Bounding H² instead of H: a compass model on two triangles that share a side

Each site has a spin ½ with Pauli matrices X, Y, Z, and a string is a product of these. Enclose the lowest eigenvalue E₀ of
  (a) H = X₁X₂ − 2Z₁Z₃ − 2Y₂Y₃ − 2Z₂Z₄ + X₃X₄
  (b) H = −X₁X₂ − 3Z₁Z₃ − 3Y₂Y₃ − Z₂Z₄ − 2X₃X₄

Bounds are rounded outwards (lower ones down, upper ones up). Percentages come from the rounded numbers as printed.

(a) A sum Σ aP of mutually anticommuting strings squares to Σ a², so it is at least −√(Σ a²). Splitting the terms into such groups,
  X₁X₂ − 2Z₁Z₃ ≥ −√(1 + 4) = −√5
  −2Y₂Y₃ + X₃X₄ − 2Z₂Z₄ ≥ −√(4 + 1 + 4) = −3
and E₀ ≥ −3 − √5 ≥ −5.2361.

In H², only commuting pairs leave cross terms:
  2(X₁X₂)(X₃X₄) = 2X₁X₂X₃X₄
  2(−2Z₁Z₃)(−2Z₂Z₄) = 8Z₁Z₂Z₃Z₄
So H² = 14 + 2X₁X₂X₃X₄ + 8Z₁Z₂Z₃Z₄.

Grouping again,
  2X₁X₂X₃X₄ + 8Z₁Z₂Z₃Z₄ ≤ 10 (term by term)
Thus H² ≤ 24 and E₀ ≥ −2√6 ≥ −4.8990.

For an upper bound, start from the uniform mixture with Z₁Z₃ = Z₂Z₄ = 1. With c = cos θ and s = sin θ, U = exp(iθG/2) has U†PU = cP + i·sPG if P anticommutes with G. Apply U in turn for
  G = X₂Y₃Z₄, c₁ = 15/17, s₁ = 8/17
  G = Y₁X₂Z₃, c₂ = 24/25, s₂ = 7/25
  G = Z₁Y₃X₄, c₃ = 40/41, s₃ = 9/41
Only products of the fixed strings have nonzero means in the starting state, so ⟨X₁X₂⟩ = −c₁s₂c₃ = −168/697, ⟨Z₁Z₃⟩ = ⟨Z₂Z₄⟩ = c₁c₂c₃ = 576/697, ⟨Y₂Y₃⟩ = s₁ = 8/17, ⟨X₃X₄⟩ = −c₁c₂s₃ = −648/3485. This gives ⟨H⟩ = −168/697 − 2·(576/697) − 2·(8/17) − 2·(576/697) − 648/3485 ≤ −4.6737.

Hence −4.8990 ≤ E₀ ≤ −4.6737, a gap of 4.8% of the trial energy's depth below the spectrum's mean (at 0). Numerically (uncertified) E₀ ≈ −4.89898, so the upper bound has all of the slack, but for rounding.

(b) Grouping the terms,
  −X₁X₂ − Z₂Z₄ ≥ −√(1 + 1) = −√2
  −3Z₁Z₃ − 3Y₂Y₃ − 2X₃X₄ ≥ −√(9 + 9 + 4) = −√22
and E₀ ≥ −√2 − √22 ≥ −6.1047.

The cross terms are
  2(−X₁X₂)(−2X₃X₄) = 4X₁X₂X₃X₄
  2(−3Z₁Z₃)(−Z₂Z₄) = 6Z₁Z₂Z₃Z₄
So H² = 24 + 4X₁X₂X₃X₄ + 6Z₁Z₂Z₃Z₄.

Grouping again,
  4X₁X₂X₃X₄ + 6Z₁Z₂Z₃Z₄ ≤ 10 (term by term)
Thus H² ≤ 34 and E₀ ≥ −√34 ≥ −5.8310.

For an upper bound, start from the uniform mixture with Z₁Z₃ = Z₂Z₄ = 1. Apply U in turn for
  G = X₂Y₃Z₄, c₁ = 4/5, s₁ = 3/5
  G = Z₁Y₃X₄, c₂ = 15/17, s₂ = −8/17
  G = X₁Y₂Z₄, c₃ = 40/41, s₃ = −9/41
Then ⟨X₁X₂⟩ = −c₁c₂s₃ = 108/697, ⟨Z₁Z₃⟩ = ⟨Z₂Z₄⟩ = c₁c₂c₃ = 480/697, ⟨Y₂Y₃⟩ = s₁ = 3/5, ⟨X₃X₄⟩ = −c₁s₂c₃ = 256/697. This gives ⟨H⟩ = −108/697 − 3·(480/697) − 3·(3/5) − 480/697 − 2·(256/697) ≤ −5.4441.

Hence −5.8310 ≤ E₀ ≤ −5.4441, a gap of 7.1% of the trial energy's depth below the spectrum's mean (at 0). Numerically E₀ ≈ −5.83095, so the upper bound has all of the slack, but for rounding.